Bounds on the spin states of a square of two-orbital ions with 10 electrons

The cluster has eight orbitals and 10 electrons, with model parameters in eV:
- ions A, B, C and D: orbitals a and b at ε = 0, with a raised by 1; U = 5, J = 0.8
Each atom has Σ εᵢnᵢ + U Σ nᵢ↑nᵢ↓, plus Kanamori's (U − 5J/2)nᵢnⱼ − 2J Sᵢ·Sⱼ + J(c†ᵢ↑c†ᵢ↓cⱼ↓cⱼ↑ + h.c.) for each pair of its orbitals. The hopping −t Σσ (c†ᵢσ cⱼσ + h.c.) has t = 0.6 for A(a)–B(a), B(a)–C(a), C(a)–D(a) and A(a)–D(a); t = 0.15 for A(b)–B(b), B(b)–C(b), C(b)–D(b) and A(b)–D(b).

E(S) is this finite model's lowest energy with total spin S, measured from 31.2 eV, the rounded minimum without hopping. Which spin is lowest, and how much of the Hilbert space does a proof need?

Bounds are rounded outwards (lower ones down, upper ones up, after a tiny safety margin that can shift even round values). Unless stated otherwise, differences and percentages come from the printed numbers.

Write n(s) for an atom with n electrons and spin s. The atomic multiplets used below are
- A, B, C and D: 1(1/2) at 0; 2(1) at 3.6; 2(0) at 4.719 and 5.2; 3(1/2) at 12 and 13; 4(0) at 24

Sort the states of spin S into classes by the multiplet on each atom, merging classes that differ by a symmetry of the bond pattern. If a state's parts have lengths xₖ, then ⟨H⟩ ≥ Σ fₖxₖ² − 2Σ τₖₗxₖxₗ, where fₖ is class k's atomic energy and τₖₗ, for l < k, is the norm of the hopping between two classes. So this comparison matrix's lowest eigenvalue bounds E(S) from below. H also conserves the parity of the electron count in each of {A(a), B(a), C(a), D(a)} and {A(b), B(b), C(b), D(b)}, so each parity sector can have its own matrix, and E(S) is at least the least of their bounds. Numerically a lowest state lies in (even, even) for S = 0 and 3. There the matrix has 92 classes for S = 0 and four classes for S = 3, of which the table lists the main ones.

class | A B C D | f | τ to earlier rows, S = 0 | τ to earlier rows, S = 3 | x² at the bound, S = 0 | true weight
1 | 3(1/2) 2(1) 3(1/2) 2(1) | 0 | – | – | 0.219 | 0.326
2 | 3(1/2) 3(1/2) 2(1) 2(1) | 0 | 0.367 to 1 | 0.300 to 1 | 0.428 | 0.460
3 | 3(1/2) 2(1) 3(1/2) 2(0) | 1.6 | 0.260 to 2 | no such state | 0.030 | 0.026
4 | 3(1/2) 3(1/2) 2(1) 2(0) | 1.6 | 0.212 to 1, 0.212 to 3 | no such state | 0.028 | 0.009
5 | 3(1/2) 2(1) 3(1/2) 2(0) | 2.119 | 0.981 to 2, 0.400 to 4 | no such state | 0.081 | 0.053
6 | 3(1/2) 3(1/2) 2(0) 2(1) | 2.119 | 0.834 to 5 | no such state | 0.020 | 0.0007
7 | 3(1/2) 3(1/2) 2(1) 2(0) | 2.119 | 1.13 to 1, 0.566 to 3, 0.0914 to 5 | no such state | 0.068 | 0.065
8 | 3(1/2) 2(0) 3(1/2) 2(0) | 3.719 | 0.693 to 4, 0.520 to 6, 0.130 to 7 | no such state | 0.005 | 0.0005
9 | 3(1/2) 3(1/2) 2(0) 2(0) | 3.719 | 0.981 to 3, 0.130 to 5, 0.0914 to 8 | no such state | 0.006 | 0.002
10 | 3(1/2) 2(0) 3(1/2) 2(0) | 4.238 | 1.39 to 7, 0.801 to 9 | no such state | 0.006 | <10⁻⁵
11 | 4(0) 2(1) 2(1) 2(0) | 4.719 | 1.13 to 2, 0.600 to 6, 0.150 to 7 | no such state | 0.024 | 0.018
12 | 3(1/2) 3(1/2) 3(1/2) 1(1/2) | 5.8 | 1.04 to 2, 0.849 to 4, 0.566 to 6, 0.142 to 7, 0.142 to 9 | no such state | 0.025 | 0.011
13 | 4(0) 2(1) 3(1/2) 1(1/2) | 8.4 | 1.20 to 1, 0.600 to 3, 0.142 to 5, 0.142 to 11, 0.150 to 12 | no such state | 0.008 | 0.009
14 | 4(0) 3(1/2) 2(1) 1(1/2) | 8.4 | 1.04 to 2, 0.424 to 4, 0.142 to 7, 0.0750 to 13 | no such state | 0.008 | 0.006
the rest | … | … | … | … | 0.044 | 0.014

With their entries unrounded, the whole matrices' lowest eigenvalues are at least −1.498 and −0.301. Next, keep all states below a cut in f. Alone they give an upper bound. Keeping their coupling to the rest, whose own block is replaced by floors from its comparison matrix, gives a lower bound. For S = 0 the cuts keep 12, 138, 404, 716 and 1068 of 1176 states. The last row is a verified diagonalization, and the others took 20 s in all.

method | E(0) | E(1) | E(2) | E(3)
classes by charge alone | ≥ −2.772 | ≥ −2.689 | ≥ −2.294 | ≥ −1.320
classes by multiplet | ≥ −1.498 | ≥ −1.615 | ≥ −1.113 | ≥ −0.301
classes by multiplet and parity | ≥ −1.498 | ≥ −1.615 | ≥ −1.113 | ≥ −0.301
cut at 1 eV | [−1.498, −0.367] | [−1.615, −0.350] | [−1.113, −0.351] | [−0.301, −0.299]
cut at 3 eV | [−1.498, −0.722] | [−1.420, −0.705] | [−1.113, −0.588] | [−0.301, −0.299]
cut at 6 eV | [−1.161, −0.935] | [−1.079, −0.828] | [−0.869, −0.747] | [−0.301, −0.299]
cut at 10 eV | [−1.093, −1.071] | [−1.003, −0.987] | [−0.868, −0.867] | [−0.301, −0.299]
cut at 16 eV | [−1.091, −1.089] | [−1.002, −1.000] | [−0.868, −0.867] | [−0.301, −0.299]
all states | [−1.0902, −1.0901] | [−1.0011, −1.0010] | [−0.8674, −0.8673] | [−0.3001, −0.2999]

For S = 0 the multiplet bound in the sector shown misses the last row's upper end by 0.4079 eV, or 37% of |E(0)|, which measures the gain from hopping. Making the true state's couplings between classes all negative accounts for 16% of the unrounded slack; that part is interference around loops of classes. The ground state is a singlet, and the triplet is 89.0 to 89.2 meV higher. Given its upper bound, the rows down to the cut at 6 eV already exclude the other spins shown. Comparing the bounds by multiplet and parity with each other would wrongly favour S = 1.

With every hopping scaled, the bound by multiplet and parity and a numerical eigenvector give these brackets.

factor | E(0) | E(1) | E(2) | E(3) | width/|E(0)|
0.25 | [−0.157, −0.126] | [−0.159, −0.116] | [−0.133, −0.099] | [−0.07501, −0.07499] | 25%
0.5 | [−0.453, −0.357] | [−0.474, −0.314] | [−0.362, −0.271] | [−0.15001, −0.14999] | 27%
1.5 | [−3.024, −2.065] | [−3.268, −1.910] | [−2.485, −1.735] | [−0.89712, −0.89711] | 46%
2 | [−4.819, −3.182] | [−5.182, −2.947] | [−4.072, −2.768] | [−1.59791, −1.59790] | 51%